The anatomy of a DQG certificate for cyanogen bromide (BrCN) with C–N at 1.7 Å, (12e, 10o)

The model geometry is linear, with these bond lengths in Å: C–Br 1.78; C–N 1.16. From there C–N is set to 1.7 Å, the pieces moving rigidly. H is the Coulomb Hamiltonian of 12 electrons in the 10 natural orbitals of a ¹A₁ CASSCF/cc-pVDZ solution, with 18 inner orbitals (11 a₁, 1 a₂, 3 b₁, 3 b₂) kept full. This finite model is defined by its integrals in double precision, and its lower bounds say nothing about the continuum.

Orbitals (C2v labels; main atomic weights):
1 (b₁), 2 (b₂): Br 4pπ
3 (a₁): σ(C–Br); Br 4p 51%, C 2s 29%
4 (a₁): σ(C–N); N 2p 45%, C 2s 29%
5 (b₁), 6 (b₂): π(C–N); N 2p 58%, C 2p 39%
7 (b₁), 8 (b₂): π*(C–N); C 2p 54%, N 2p 42%
9 (a₁): σ*(C–N); N 2p 50%, C 2s 32%
10 (a₁): σ*(C–Br); C 2p 45%, Br 4p 35%

The determinant Φ with occupations |2222220000⟩ lies at −2664.3530 hartree. E is H's lowest singlet eigenvalue, in millihartree (mEh) from there, and −E will be called the correlation energy. Which spin and symmetry blocks of the D, Q and G conditions carry the lower bound, and which squares hold its slack?

Energy bounds are rounded outwards (lower ones down, upper ones up). The gaps and percentages that follow come from the printed numbers, except the channels' shares in Φ and Ψ, which are rounded to add up to 100%.

⟨H⟩ is linear in the one- and two-electron density matrices (the moments), so its minimum under conditions that every state obeys is a lower bound, here certified in interval arithmetic. The minimizing moments are called the optimum. With annihilators a, occupations n = a†a and their total N, ⟨B†B⟩ ≥ 0 for any linear combination B of monomials aa (D), a†a† (Q) or a†a (G). For aaa (T1) or a†aa (T2), the three-electron terms cancel in ⟨B†B + BB†⟩ ≥ 0. T2′ is ⟨B†B + CC†⟩ ≥ 0, where C is of type a†aa and B adds single annihilators to it. The moments are spin-invariant, and obey the sum rules ⟨X(N − 12)⟩ = ⟨XS_z⟩ = 0 for X = 1 or a†a. So the 12 electrons form 21 singlet and 45 triplet pairs, and the 8 holes 10 and 18. The singlet operators are P(p,q) = (a_p↑a_q↓ + a_q↑a_p↓)/√2, P(p,p) = a_p↑a_p↓ and C(p,q) = (a†_p↑a_q↑ + a†_p↓a_q↓)/√2, and the triplets are represented by R(p,q) = a_p↑a_q↑ and M(p,q) = a†_p↑a_q↓. Each condition thus splits into a singlet and a triplet channel, which are matrices with a row for each operator.

Full CI (3,588 ¹A₁ functions) gives a state Ψ with the leading weights |2222220000⟩ 0.723, |2222022000⟩ 0.056, |2222200200⟩ 0.056, |2222111100⟩ 0.047, |2221121010⟩ 0.021, |2221210110⟩ 0.021 and occupations 1.993, 1.993, 1.967, 1.899, 1.757, 1.757, 0.248, 0.248, 0.106, 0.029. Ψ proves E ≤ −282.08 and is numerically exact, so a lower bound's gap to that is its own slack. DQG gives E ≥ −316.2 in 0.5 s, a gap of 34.12 mEh, or 12% of the correlation energy.

The multipliers found write H − L = Σ w B†B, with L the bound and w ≥ 0 in mEh, up to the sum rules and the spin average. So in Φ the squares add up to −L = 316.2 mEh. These are the largest, with the leading terms of each normalized B (all such details are uncertified).
block | terms of B that annihilate Φ | its other terms | w | ⟨B†B⟩ in Φ | product
G singlet A₁ | 0.45 C(4,9) − 0.36 C(5,7) + 0.36 C(6,8) + … | 0.25 C(3,3) − 0.23 C(7,5) + 0.23 C(8,6) − 0.19 C(5,5) − 0.19 C(6,6) + … | 1385 | 0.13 | 180
G singlet A₁ | 0.59 C(3,10) + 0.32 C(3,9) + 0.28 C(4,10) + … | −0.19 C(4,4) + 0.16 C(1,1) + 0.16 C(2,2) + 0.11 C(10,3) + 0.10 C(7,5) + … | 940 | 0.054 | 50.8
Q singlet A₁ | 0.53 P†(4,4) + 0.48 P†(3,3) − 0.42 P†(3,4) + … | 0.15 P†(7,7) + 0.15 P†(8,8) + 0.09 P†(9,9) + 0.06 P†(10,10) − 0.03 P†(9,10) | 240 | 0.057 | 13.7
G triplet A₁ | 0.63 M(4,9) − 0.35 M(3,10) − 0.32 M(4,10) + … | 0.12 M(7,5) − 0.12 M(8,6) − 0.10 M(9,4) + 0.05 M(10,4) + 0.03 M(10,3) + … | 194 | 0.043 | 8.34
That is 80% of the sum.

In Ψ they add up to the gap, and the bound would be exact if every B annihilated Ψ. These are the largest there.
block | terms of B that annihilate Φ | its other terms | w | ⟨B†B⟩ in Ψ | product
G singlet A₁ | 0.45 C(4,9) − 0.36 C(5,7) + 0.36 C(6,8) + … | 0.25 C(3,3) − 0.23 C(7,5) + 0.23 C(8,6) − 0.19 C(5,5) − 0.19 C(6,6) + … | 1385 | 0.0039 | 5.40
G singlet A₁ | 0.59 C(3,10) + 0.32 C(3,9) + 0.28 C(4,10) + … | −0.19 C(4,4) + 0.16 C(1,1) + 0.16 C(2,2) + 0.11 C(10,3) + 0.10 C(7,5) + … | 940 | 0.0020 | 1.88
G singlet B₁ | 0.44 C(4,5) + 0.38 C(3,7) − 0.36 C(3,5) + … | 0.06 C(9,5) + 0.06 C(7,3) − 0.04 C(7,4) + 0.02 C(10,5) | 250 | 0.0065 | 1.63
G singlet B₂ | 0.44 C(4,6) − 0.38 C(3,8) − 0.36 C(3,6) + … | 0.06 C(9,6) − 0.06 C(8,3) + 0.04 C(8,4) + 0.02 C(10,6) | 250 | 0.0065 | 1.63
That is 31% of the sum.

Each channel's share of those two sums, over all its squares before rounding, and the bound without it:
channel | rows | in Φ | in Ψ | E ≥ without it | factor on the gap
D singlet | 55 | 3% | 4% | −320.5 | ×1.13
D triplet | 45 | < 1% | 1% | −316.2 | ×1.00
Q singlet | 55 | 13% | 16% | −331.8 | ×1.46
Q triplet | 45 | < 1% | 9% | −320.6 | ×1.13
G singlet | 100 | 76% | 54% | −1834 | ×45.5
G triplet | 100 | 8% | 16% | −329.2 | ×1.38

Without the G singlet, the optimum violates G, for example on orbitals 5, 6 [π(C–N)] and 7, 8 [π*(C–N)]. Take B₁ = a†₈↓a₆↓, B₂ = a†₆↑a₈↑ and B₃ = a†₅↑a₇↑.
rounded mean of | Ψ | optimum
B₁†B₁ = n₆↓(1−n₈↓) = n₆↓ − n₆↓n₈↓ | 0.858 | 0.508
B₂†B₂ = (1−n₆↑)n₈↑ = n₈↑ − n₆↑n₈↑ | 0.104 | 0.238
B₃†B₃ = (1−n₅↑)n₇↑ = n₇↑ − n₅↑n₇↑ | 0.104 | 0.238
B₁†B₂ = a†₆↓a₈↓a†₆↑a₈↑ = a†₆↑a†₆↓a₈↓a₈↑ | −0.248 | −0.375
B₁†B₃ = a†₆↓a₈↓a†₅↑a₇↑ = a†₅↑a†₆↓a₈↓a₇↑ | 0.123 | 0.426
B₂†B₃ = a†₈↑a₆↑a†₅↑a₇↑ = −a†₅↑a†₈↑a₇↑a₆↑ | −0.068 | 0.058
For B = B₁ + B₂ − B₃, the last column gives ⟨B†B⟩ = 0.508 + 0.238 + 0.238 − 2×0.375 − 2×0.426 − 2×0.058 = −0.734, against 0.460 in Ψ.

Without the Q singlet, the optimum violates Q, for example on orbitals 5 [π(C–N)] and 7 [π*(C–N)]. Take B₁ = a†₇↑a†₇↓ and B₂ = a†₅↑a†₅↓.
rounded mean of | Ψ | optimum
B₁†B₁ = (1−n₇↑)(1−n₇↓) = 1 − n₇↑ − n₇↓ + n₇↑n₇↓ | 0.833 | 0.825
B₂†B₂ = (1−n₅↑)(1−n₅↓) = 1 − n₅↑ − n₅↓ + n₅↑n₅↓ | 0.080 | 0.056
B₁†B₂ = a₇↓a₇↑a†₅↑a†₅↓ = a†₅↑a†₅↓a₇↓a₇↑ | −0.248 | −0.262
In the last column the cross term's size exceeds the Cauchy–Schwarz limit √(0.825×0.056) = 0.215. For B = B₁ + 3B₂, ⟨B†B⟩ = 0.825 + 9×0.056 − 6×0.262 = −0.243, against 0.065 in Ψ.

Without the G triplet, the optimum violates G, for example on orbitals 5, 6 [π(C–N)]. Take B₁ = a†₅↑a₅↓ and B₂ = a†₆↑a₆↓.
rounded mean of | Ψ | optimum
B₁†B₁ = (1−n₅↑)n₅↓ = n₅↓ − n₅↑n₅↓ | 0.041 | 0.017
B₂†B₂ = (1−n₆↑)n₆↓ = n₆↓ − n₆↑n₆↓ | 0.041 | 0.017
B₁†B₂ = a†₅↓a₅↑a†₆↑a₆↓ = a†₅↓a†₆↑a₆↓a₅↑ | −0.025 | −0.032
In the last column the cross term's size exceeds the Cauchy–Schwarz limit √(0.017×0.017) = 0.017. For B = B₁ + B₂, ⟨B†B⟩ = 0.017 + 0.017 − 2×0.032 = −0.030, against 0.032 in Ψ.

Without the Q triplet, the optimum violates Q, for example on orbitals 1, 2 [Br 4pπ]. For B = a†₁↑a†₂↑, B†B = (1−n₁↑)(1−n₂↑) = 1 − n₁↑ − n₂↑ + n₁↑n₂↑ has the rounded mean 0.000 in Ψ, but −0.006 in that optimum.

Without the D singlet, the optimum violates D, for example on orbitals 5 [π(C–N)] and 7 [π*(C–N)]. Take B₁ = a₅↓a₅↑ and B₂ = a₇↓a₇↑.
rounded mean of | Ψ | optimum
B₁†B₁ = n₅↑n₅↓ | 0.838 | 0.833
B₂†B₂ = n₇↑n₇↓ | 0.081 | 0.067
B₁†B₂ = a†₅↑a†₅↓a₇↓a₇↑ | −0.248 | −0.250
In the last column the cross term's size exceeds the Cauchy–Schwarz limit √(0.833×0.067) = 0.236. For B = B₁ + 3B₂, ⟨B†B⟩ = 0.833 + 9×0.067 − 6×0.250 = −0.064, against 0.079 in Ψ.

Dropping a single symmetry block of G gives these lower bounds, and factors on the gap.
symmetry | rows | singlet | triplet
A₁ | 34 | −1823 (×45.2) | −328.7 (×1.37)
A₂ | 18 | −320.3 (×1.12) | −316.6 (×1.01)
B₁ | 24 | −326.7 (×1.31) | −316.5 (×1.01)
B₂ | 24 | −326.7 (×1.31) | −316.5 (×1.01)

Adding three-index channels to DQG, one at a time:
added | rows | E ≥ | gap closed | seconds
T1 doublet | 330 | −303.5 | 37% | 0.8
T1 quartet | 120 | −313.9 | 6.7% | 0.4
T2′ doublet | 1010 | −287.59 | 84% | 5.8
T2′ quartet | 450 | −303.6 | 37% | 1.1
all four | 1910 | −287.59 | 84% | 7.9